Ground-state conditions that use the Hamiltonian: 8 electrons in 7 orbitals of the molecule N#CSS

The molecule CHNS₂ (SMILES N#CSS, with its heavy atoms numbered from the left). Bond lengths in Å: N–C 1.14; S3–S4 2.06. We keep 8 electrons in 7 localized RHF/6-31G* orbitals, and freeze the other 38. Filled in the mean field: 1 = σ(S3–S4), 2 = sp(S4), 3 = sp(N), 4 = π(N–C). Empty: 5 = σ*(S3–S4), 6 = π*(N–C), 7 = outer sp(N). Outer orbitals lie beyond the valence shells.

H = Σ h_pq E_pq + ½ Σ (pq|rs)(E_pq E_rs − δ_qr E_ps), where E_pq = a_p†a_q + b_p†b_q, and a and b annihilate up and down electrons. Our bounds are for this finite model, defined by these rounded integrals, with h_pq = h_qp, (pq|rs) = (qp|rs) = (rs|pq) and all others zero. Repulsion integrals under 6 were replaced by their mean field. All energies are in millihartree.
h11 = −2724, h22 = −2559, h33 = −2856, h44 = −2651, h55 = −2019, h66 = −2314, h77 = −1436, h12 = −199, h13 = −3, h14 = 5, h15 = 85, h16 = −26, h23 = 1, h25 = 125, h26 = 20, h37 = 365, h45 = −28, h46 = −199, h56 = −86, h57 = −2
(11|11) = 561, (11|22) = 354, (11|33) = 153, (11|44) = 205, (11|55) = 445, (11|66) = 214, (11|77) = 146, (22|22) = 577, (22|33) = 125, (22|44) = 153, (22|55) = 365, (22|66) = 156, (22|77) = 121, (33|33) = 765, (33|44) = 470, (33|55) = 148, (33|66) = 512, (33|77) = 627, (44|44) = 526, (44|55) = 195, (44|66) = 529, (44|77) = 404, (55|55) = 406, (55|66) = 203, (55|77) = 141, (66|66) = 561, (66|77) = 434, (77|77) = 554
(12|12) = 23, (15|15) = 104, (25|25) = 47, (34|34) = 36, (36|36) = 60, (37|37) = 136, (46|46) = 153, (47|47) = 13, (67|67) = 20
(11|12) = 41, (11|15) = 10, (11|16) = −29, (11|25) = −57, (11|37) = −7, (11|45) = −16, (11|46) = −39, (11|56) = −6, (22|14) = 8, (22|15) = −99, (22|16) = −17, (22|25) = 19, (22|26) = 6, (22|45) = −15, (22|46) = −20, (22|56) = 7, (33|14) = 10, (33|15) = 13, (33|16) = 25, (33|25) = −8, (33|26) = −6, (33|37) = −190, (33|45) = 27, (33|46) = 167, (33|56) = 11, (44|15) = 24, (44|16) = 25, (44|25) = −14, (44|26) = −7, (44|37) = −84, (44|45) = 28, (44|46) = 25, (55|12) = 19, (55|16) = −21, (55|25) = −27, (55|37) = −7, (55|45) = −15, (55|46) = −35, (66|15) = 27, (66|16) = 27, (66|25) = −15, (66|26) = −8, (66|37) = −110, (66|45) = 28, (66|46) = 31, (77|14) = 8, (77|15) = 12, (77|16) = 20, (77|25) = −7, (77|37) = −130, (77|45) = 22, (77|46) = 130, (77|56) = 8
(12|15) = −13, (12|25) = −30, (14|15) = −8, (14|46) = 13, (15|25) = −6, (15|46) = −9, (15|56) = −11, (16|37) = −6, (34|36) = 43, (34|47) = −8, (34|67) = −16, (36|47) = −13, (36|67) = −20, (37|45) = −6, (37|46) = −67, (46|56) = 13, (47|67) = 14

We want to raise a lower bound on the energy E of the lowest singlet by using that it is an eigenstate, and not just any state. The variational 2-RDM (two-electron reduced density matrix) lower bound, or bootstrap, is a semidefinite program. Its unknowns are the one- and two-body moments (expectation values), and it minimizes ⟨H⟩ under conditions that the true state meets. The moments that it finds, the minimizer, need not be those of any state. They can be taken real, and averaged over spin rotations. They obey the sum rules ⟨N⟩ = 8, ⟨E_pq N⟩ = 8⟨E_pq⟩ and ⟨S²⟩ = 0, with ⟨b_p†a_q S₊⟩ = 0 since S₊ = Σ a_p†b_p annihilates a singlet. The usual conditions are ⟨O†O⟩ ≥ 0 for every O that removes two electrons (the P condition), adds two (Q) or moves one (G), and each splits into a singlet and a triplet block by the spin of O. We first tried the removal, attachment and spin-flip conditions below on top of P, Q and G, with thresholds just under the exact ones, but together they closed under 1% of the gap. So, to give them more to do, we start with Q alone. At each step we try further conditions, going on to larger ones, up to a limit, if none gains much. We shortlist them by their results, and from that list keep the cheapest that gains at least two thirds as much as the best.

For orbital 1, say, α1 = a1†a1, β1 = b1†b1, α1′ = 1 − α1, n1 = E11, m1 = 2 − n1, S1 is its spin, and z1, s1 and d1 project on zero, single and double occupation. A configuration lists the number of electrons in each orbital. The upper bound comes from a trial state, here the lowest singlet eigenvector, at −13482.592. Its main configurations, with their weights rounded down, are 2222000 95.5%, 2220020 2.5%, 0222200 0.81%, 2211011 0.30%, 2202002 0.28%, 2202020 0.17%. Numbers are computed in floating point unless they are called proved. Proved bounds are rounded outwards. Unproved energies and gains can be off by 1 in their last digit, as we round them so that they add up. Working uses the printed numbers, an expectation value given without working uses the unrounded moments, and a 0 may be a small number rounded.

If O takes the state into sectors whose energies are all at least E + Δ, then ⟨O†[H, O]⟩ ≥ Δ⟨O†O⟩. With O a combination of single annihilators (removal) or creators (attachment), this is a matrix condition on the two-body moments, as in the extended Koopmans theorem. For spin flips, O is a combination of the a_p†b_q, and we add the same inequality for O†, which cancels the three-body terms.

We need proved thresholds Δ. The trial state proves E ≤ −13482.591, and P, Q and G prove these bounds on the neighbouring sectors, all rounded outwards.
Removing an electron gives a doublet, at least −12993.783. So removal energies are at least −12993.783 − (−13482.591) ≥ 488.
Adding an electron gives a doublet, at least −13365.634. So attachment energies are at least −13365.634 − (−13482.591) ≥ 116.
Flipping a spin gives a triplet, at least −13282.055. So spin-flip energies are at least −13282.055 − (−13482.591) ≥ 200.

Step 1. Q alone gives −15922.074, which leaves a gap of 2439.482. We show a few of the moments, rounded, in units of 10⁻³. We mostly pick ones that differ a lot from the trial state's, or that a test below depends on.
moment | meaning | trial state | minimizer
d5 | σ*(S3–S4) doubly occupied | 11 | −1913
d6 | π*(N–C) doubly occupied | 27 | 942
n6 | electrons in π*(N–C) | 58 | 1942
n5n7 | electrons in σ*(S3–S4) times electrons in outer sp(N) | 0 | 6089
S5·S7 | spin correlation of σ*(S3–S4) and outer sp(N) | 0 | −2021
E73 | an electron from sp(N) to outer sp(N) | 6 | 777
E51n7 | an electron from σ(S3–S4) to σ*(S3–S4), times electrons in outer sp(N) | 0 | 540
Against the trial state, the minimizer changes the terms of H that move no electrons by −1967.44. Among the others, it saves most on moving an electron from sp(N) to outer sp(N) (−476.12).

The largest Δ at which each condition holds in the trial state is 516 for removal, 127 for attachment and 278 for spin flips, and in the minimizer −60, 517 and −1. That leaves out the eigenvectors of the right-hand side's matrix with eigenvalues under 0.0001.

At each step we search separately for broken removal, attachment and spin-flip inequalities, and reserve up to two numbered tests for them in this step, and up to one in each later step, even if other kinds of test promise more. To find the other numbered tests, we scan thousands of simple inequalities at the minimizer, and pick a few that it breaks, favouring short ones with a large estimated gain.

(1) This tests the energy of flipping a spin in σ*(S3–S4), with O = a5†b5. We write out the commutator's largest terms, with the moments as plain numbers, and add the others last.
⟨[O†, [H, O]]⟩ = ⟨62 E65 − 27 E51n6 − 8 E65n7 − 12 E51n7 + 15 E52n6 + 27 E52n5 + 7 E52n7 + …⟩ = 62(0.3991) − 27(−0.4126) − 8(−1.1734) − 12(0.5396) + 15(0.4044) + 27(0.2022) + 7(−0.5273) + (−3.42) ≈ 43.21
⟨O†O + OO†⟩ = ⟨n5 − 2 d5⟩ = 2.9126
With Δ = 200, ⟨[O†, [H, O]]⟩ − Δ⟨O†O + OO†⟩ = 43.21 − 200(2.9126) = −539.31, which is impossible. The trial state gives 0.43.

(2) This tests the energy of removing an electron from π*(N–C), with O = b6.
⟨O†[H, O]⟩ = ⟨−561 d6 − 212 n6n7 − 147.5 n6 − 101.5 n5n6 + 110 E73n6 + 241 m3n6 + 20 E63E76 + …⟩ = −561(0.9422) − 212(−1.3863) − 147.5(1.9422) − 101.5(−1.9408) + 110(1.5411) + 241(0.4403) + 20(−0.7742) + 42.88 ≈ −21.13
⟨O†O⟩ = ⟨½ n6⟩ = 0.9711
With Δ = 488, ⟨O†[H, O]⟩ − Δ⟨O†O⟩ = −21.13 − 488(0.9711) ≈ −495.03, which is impossible. The trial state gives 17.11.

(3) X = n5 − 2 n7 takes integer values, so X² ≥ X.
⟨X⟩ = ⟨n5 − 2 n7⟩ = −913 − 2(−780) = 647
⟨X²⟩ = ⟨n5 + 4 n7 + 2 d5 + 8 d7 − 4 n5n7⟩ = −913 + 4(−780) + 2(−1913) + 8(−1780) − 4(6089) = −46455
⟨½X(X − 1)⟩ = ½(−46455) − ½(647) = −23551, which is impossible. The trial state gives 50.

Erdahl's T1 condition is ⟨O†O + OO†⟩ ≥ 0 for any sum O of products of three annihilators. The three-body terms cancel. Three sets in braces give the orbitals for each of O's three factors. We can ask that a few orbitals have a positive reduced density matrix, with only the electron numbers and spins that the other orbitals can complete. Its higher moments are new unknowns, shared with any other condition on those orbitals.
A condition's cost is its number of Lagrange multipliers: one for an equation or inequality, and r(r + 1)/2 for each spin block with r rows, which makes 3724 for P, Q and G. Its least eigenvalue is that of its matrix at the current minimizer, in the moments' units, with a row for each distinct product of operators. Its gain is the rise in the bound when we add it and solve again. A density matrix has a row for each allowed state. Higher moments are chosen to make the least eigenvalue as large as possible, even where kept conditions share them.
To search for good orbitals for a type of condition, we estimate the gains of many choices, solve with up to three of the most promising, and list the best. Other candidates may just take the orbitals of a numbered test. In all we solve with 16 conditions, and list 12. From a long list like this one we also drop some at random, but never the best of all.
condition | cost | least eigenvalue | gain
(1) alone | 1 | – | 751.613
(2) alone | 1 | – | 327.768
(3) alone | 1 | – | 1198.729
density matrix of {5,7} | 15 | −1337 | 1425.248
attachment energies ≥ 116 | 28 | – | 0.000
removal energies ≥ 488 | 28 | – | 518.039
triplet P | 231 | −500 | 1528.960
T1 on {3,5,7}{3,5,7}{2,4,5,7} | 379 | −1998 | 1739.681
singlet P | 406 | −1997 | 2041.558
spin-flip energies ≥ 200 | 1225 | – | 1279.704
triplet G | 1225 | −2997 | 2305.384
singlet G | 1225 | −5994 | 2426.196
We keep T1 on {3,5,7}{3,5,7}{2,4,5,7}, and the gap falls to 699.801.

Step 2.
moment | meaning | trial state | minimizer
n5 | electrons in σ*(S3–S4) | 22 | 872
n5n6 | electrons in σ*(S3–S4) times electrons in π*(N–C) | 2 | 1050
S5·S6 | spin correlation of σ*(S3–S4) and π*(N–C) | 0 | −451
E64 | an electron from π(N–C) to π*(N–C) | 4 | 189
E64n7 | an electron from π(N–C) to π*(N–C), times electrons in outer sp(N) | 0 | −1481

(4) This tests the energy of removing an electron from σ*(S3–S4), with O = b5.
⟨O†[H, O]⟩ = ⟨196.5 m1n5 − 101.5 n5n6 + 170.75 m2n5 − 68 n5 + 97.5 m4n5 − 406 d5 + 35 E64n5 + …⟩ = 196.5(0.6116) − 101.5(1.0498) + 170.75(0.3869) − 68(0.8724) + 97.5(0.4854) − 406(0.0963) + 35(1) + 81.2 ≈ 144.79
⟨O†O⟩ = ⟨½ n5⟩ = 0.4362
With Δ = 488, ⟨O†[H, O]⟩ − Δ⟨O†O⟩ = 144.79 − 488(0.4362) ≈ −68.08, which is impossible. The trial state gives 8.55.

(5) This tests the amplitude for moving an electron from π(N–C) to π*(N–C) with the P operators u = b4a7, v = b6a7 and w = a3b6.
⟨u†u⟩ = ⟨β4α7⟩ = ⟨½ n7 − ¼ m4n7 − ⅓ S4·S7⟩ = ½(−322) − ¼(−549) − ⅓(−166) ≈ 32
⟨v†v⟩ = ⟨β6α7⟩ = ⟨¼ n6n7 − ⅓ S6·S7⟩ = ¼(−93) − ⅓(114) ≈ −61, which is already impossible
⟨w†w⟩ = ⟨α3β6⟩ = ⟨½ n6 − ¼ m3n6 − ⅓ S3·S6⟩ = ½(562) − ¼(396) − ⅓(−9) = 185
⟨u†v⟩ = ⟨b6†b4α7⟩ = ⟨⅓ E64n7 + ⅙ E74E67⟩ = ⅓(−1481) + ⅙(460) = −417
⟨u†w⟩ = ⟨−a7†b4†b6a3⟩ = ⟨−⅙ E43E76 − ⅓ E73E46⟩ = −⅙(−41) − ⅓(64) = −14.5
⟨v†w⟩ = ⟨−a7†a3β6⟩ = ⟨−⅓ E73n6 − ⅙ E63E76⟩ = −⅓(366) − ⅙(−164) ≈ −95
For O = 3u + 3v + w, ⟨O†O⟩ = 9(32) + 9(−61) + 185 + 18(−417) + 6(−14.5) + 6(−95) = −8239, which is impossible. The trial state gives 93.

The stability condition is ⟨[O†, [H, O]]⟩ ≥ 0 for every combination O of the E_pq, which keeps N and S and so can't lower the energy.
We solve with 14 conditions, and list 12.
condition | cost | least eigenvalue | gain
(5) alone | 1 | – | 235.560
(4) alone | 1 | – | 5.996
attachment energies ≥ 116 | 28 | – | 56.357
removal energies ≥ 488 | 28 | – | 28.817
density matrix of {4,6,7} | 105 | −81 | 402.857
triplet P | 231 | −449 | 399.566
T1 on {7}{2,4,6}{1,2,5,7} | 246 | −489 | 383.997
singlet P | 406 | −640 | 353.830
triplet G | 1225 | −716 | 597.498
spin-flip energies ≥ 200 | 1225 | – | 158.180
stability condition | 1225 | – | 0.000
singlet G | 1225 | −1531 | 691.443
The last addition has raised the gain of attachment energies ≥ 116 from 0.000 to 56.357. We keep singlet G, and the gap falls to 8.358.

Step 3. The unit is now 10⁻⁴.
moment | meaning | trial state | minimizer
z3 | sp(N) empty | 48 | 94
z4 | π(N–C) empty | 259 | 293
n5n6 | electrons in σ*(S3–S4) times electrons in π*(N–C) | 16 | 355
S5·S6 | spin correlation of σ*(S3–S4) and π*(N–C) | −2 | −116
E73² | a pair from sp(N) to outer sp(N) | −1093 | −1493
With K = n5 + n6 + n7 electrons excited, ⟨K(K − 1)⟩/⟨K⟩ would be 1 for double excitations alone. It is 1.04 in the trial state and 1.79 in the minimizer, whose excitations come in larger bunches.

(6) An odd number of electrons in outer sp(N) leaves a net spin. With Y = n7 − 1 and T = 2 S3 + 2 S4 + S7, Y + 2Tz is odd, so its square is at least 1, and averaging over rotations gives 3Y² + 4T² ≥ 3.
⟨Y²⟩ = ⟨1 − n7 + 2 d7⟩ = 10000 − 88 + 2(28) = 9968
⟨T²⟩ = ⟨3 s3 + 3 s4 + ¾ s7 + 8 S3·S4 + 4 S3·S7 + 4 S4·S7⟩ = 3(−12) + 3(−8) + ¾(32) + 8(−11) + 4(−37) + 4(9) = −236
⟨3Y² + 4T² − 3⟩ = 3(9968) + 4(−236) − 30000 = −1040, which is impossible. The trial state gives 219.

We solve with 11 conditions, and list 8.
condition | cost | least eigenvalue | gain
attachment energies ≥ 116 | 28 | – | 0.000
removal energies ≥ 488 | 28 | – | 0.000
T1 on {1}{3,4}{5,6,7} | 99 | −74 | 1.701
density matrix of {3,4,7} | 105 | −2.7 | 3.346
triplet P | 231 | −19 | 0.952
singlet P | 406 | −217 | 3.342
triplet G | 1225 | −123 | 3.978
spin-flip energies ≥ 200 | 1225 | – | 0.805
The last addition has cut the gain of attachment energies ≥ 116 from 56.357 to 0.000. We keep the density matrix of {3,4,7}, and the gap falls to 5.012.

Step 4.
moment | meaning | trial state | minimizer
z1 | σ(S3–S4) empty | 84 | 111
n5n6 | electrons in σ*(S3–S4) times electrons in π*(N–C) | 16 | 254
S5·S6 | spin correlation of σ*(S3–S4) and π*(N–C) | −2 | −96
E51² | a pair from σ(S3–S4) to σ*(S3–S4) | −1822 | −2070
E64² | a pair from π(N–C) to π*(N–C) | −3151 | −3353
Against the trial state, the minimizer changes the terms of H that move no electrons by +7.82. Among the others, it saves most on moving a pair from π(N–C) to π*(N–C) (−3.10), then a pair from σ(S3–S4) to σ*(S3–S4) (−2.58), then a pair from sp(N) to outer sp(N) (−1.65).
⟨K(K − 1)⟩/⟨K⟩ is 1.72, against 1.04 in the trial state.

T2 is like T1, but for products of a creator followed by two annihilators. T2′ extends T2 by letting each of its two squares add its own single annihilators, on any of the same orbitals, to O.
(7) This tests the amplitude for moving a pair from σ(S3–S4) to σ*(S3–S4) with the T2′ operators u = a1, v = b1†a5b5 and w = b2†a5b5, writing (u,v) for ⟨u†v + vu†⟩.
⟨uu†⟩ = ⟨α1′⟩ = ⟨½ m1⟩ = ½(179) = 89.5
(v,v) = ⟨β1′α5β5 + β1α5′β5′⟩ = ⟨1 − ½ m1 − n5 + d5 + ½ m1n5⟩ = 10000 − ½(179) − 269 + 23 + ½(301) = 9815
(w,w) = ⟨β2′α5β5 + β2α5′β5′⟩ = ⟨1 − ½ m2 − n5 + d5 + ½ m2n5⟩ = 10000 − ½(37) − 269 + 23 + ½(66) = 9768.5
⟨vu†⟩ = ⟨a5†b5†b1a1⟩ = ⟨½ E51²⟩ = ½(−2070) = −1035
⟨wu†⟩ = ⟨a5†b5†b2a1⟩ = ⟨½ E51E52⟩ = ½(512) = 256
(v,w) = ⟨b2†b1 − b2†b1α5 − b2†b1β5⟩ = ⟨½ E21 − ½ E21n5⟩ = ½(56) − ½(93) = −18.5
For O = 33u + 3v − w and R = 3v − w, ⟨R†R + OO†⟩ = 1089(89.5) + 9(9815) + 9768.5 + 198(−1035) − 66(256) − 6(−18.5) = −26146, which is impossible. The trial state gives 3202.

(8) The spin of sp(S4) can couple to σ(S3–S4) only while that holds one electron, and S1·S2 is −¾ in a singlet and ¼ in a triplet. So S1·S2 ≥ −¾ s1.
⟨¾ s1 + S1·S2⟩ = ¾(−42) + (−12) = −43.5, which is impossible. The trial state gives 1.7.

We solve with 15 conditions, and list 11.
condition | cost | least eigenvalue | gain
(8) alone | 1 | – | 0.924
(7) alone | 1 | – | 0.735
(7) with any coefficients | 6 | −26 | 0.795
removal energies ≥ 488 | 28 | – | 0.000
attachment energies ≥ 116 | 28 | – | 0.000
T1 on {4}{6}{2,3,5,6} | 34 | −51 | 0.598
density matrix of {1,2,4} | 105 | −4.6 | 1.243
triplet P | 231 | −5.0 | 0.069
singlet P | 406 | −217 | 2.448
triplet G | 1225 | −121 | 3.099
spin-flip energies ≥ 200 | 1225 | – | 0.859
We keep singlet P, and the gap falls to 2.564.

Step 5.
moment | meaning | trial state | minimizer
z4 | π(N–C) empty | 259 | 274
m4n5 | holes in π(N–C) times electrons in σ*(S3–S4) | 19 | 306
n5n6 | electrons in σ*(S3–S4) times electrons in π*(N–C) | 16 | 291
S4·S6 | spin correlation of π(N–C) and π*(N–C) | −20 | −32
E73² | a pair from sp(N) to outer sp(N) | −1093 | −1218
⟨K(K − 1)⟩/⟨K⟩ is 2.00, against 1.04 in the trial state.

(9) The spin of π(N–C) can't pair fully with sp(N) and π*(N–C) at once. They have spin j ≤ 1, and its product with a spin ½ is at least −(j + 1)/2. So S4·(S3 + S6) ≥ −s4.
⟨s4 + S3·S4 + S4·S6⟩ = 13 + (−9) + (−32) = −28, which is impossible. The trial state gives 2.4.

We solve with 12 conditions, and list 9.
condition | cost | least eigenvalue | gain
removal energies ≥ 488 | 28 | – | 0.000
attachment energies ≥ 116 | 28 | – | 0.000
(9) for every choice of orbitals | 105 | – | 0.306
density matrix of {3,4,6} | 105 | −2.3 | 0.530
density matrix of {4,6,7} | 105 | −2.5 | 0.710
triplet P | 231 | −7.0 | 0.124
T1 on {3,7}{4,6,7}{4,5,6,7} | 396 | −74 | 1.120
triplet G | 1225 | −79 | 1.156
spin-flip energies ≥ 200 | 1225 | – | 0.000
The last addition has raised the gain of triplet P from 0.069 to 0.124. We keep T1 on {3,7}{4,6,7}{4,5,6,7}, and the gap falls to 1.444.

How much does the threshold matter? The least spin-flip energy, from the sectors' lowest eigenvalues, is 275.9. We impose the spin-flip condition with several thresholds, valid or not.
Δ | bound at the start | with our other additions
100 | −15023.105 | −13484.036
200 | −14642.370 | −13484.036
282 | −14332.278 | −13483.642
297 | −14268.818 | −13466.945
377 | over 100 above the trial state | over 100 above the trial state
From Δ = 297 on, a result lies above the trial state's −13482.592. So a threshold that is only guessed can give a false bound.

Our five additions cost 2511. Leaving out each addition in turn would lose 0.037, 32.142, 1.061, 1.536 and 1.120. For comparison, P, Q and G leave 1.538 alone, or 0.009 with all of T2′.

For the conditions that we kept, the Lagrange multipliers write H as a constant plus terms with nonnegative expectation values (a sum-of-squares certificate, too long to print). Rounding them and the trial state, checking in exact arithmetic and rounding the result outwards proves −13484.036 ≤ E ≤ −13482.591.
Evaluating the certificate in the trial state shows where the remaining gap is, rounded so as to add up: 0.312 in Q, 0.020 in T1 on {3,5,7}{3,5,7}{2,4,5,7}, 0.622 in singlet G, 0.041 in the density matrix of {3,4,7}, 0.150 in singlet P and 0.299 in T1 on {3,7}{4,6,7}{4,5,6,7}.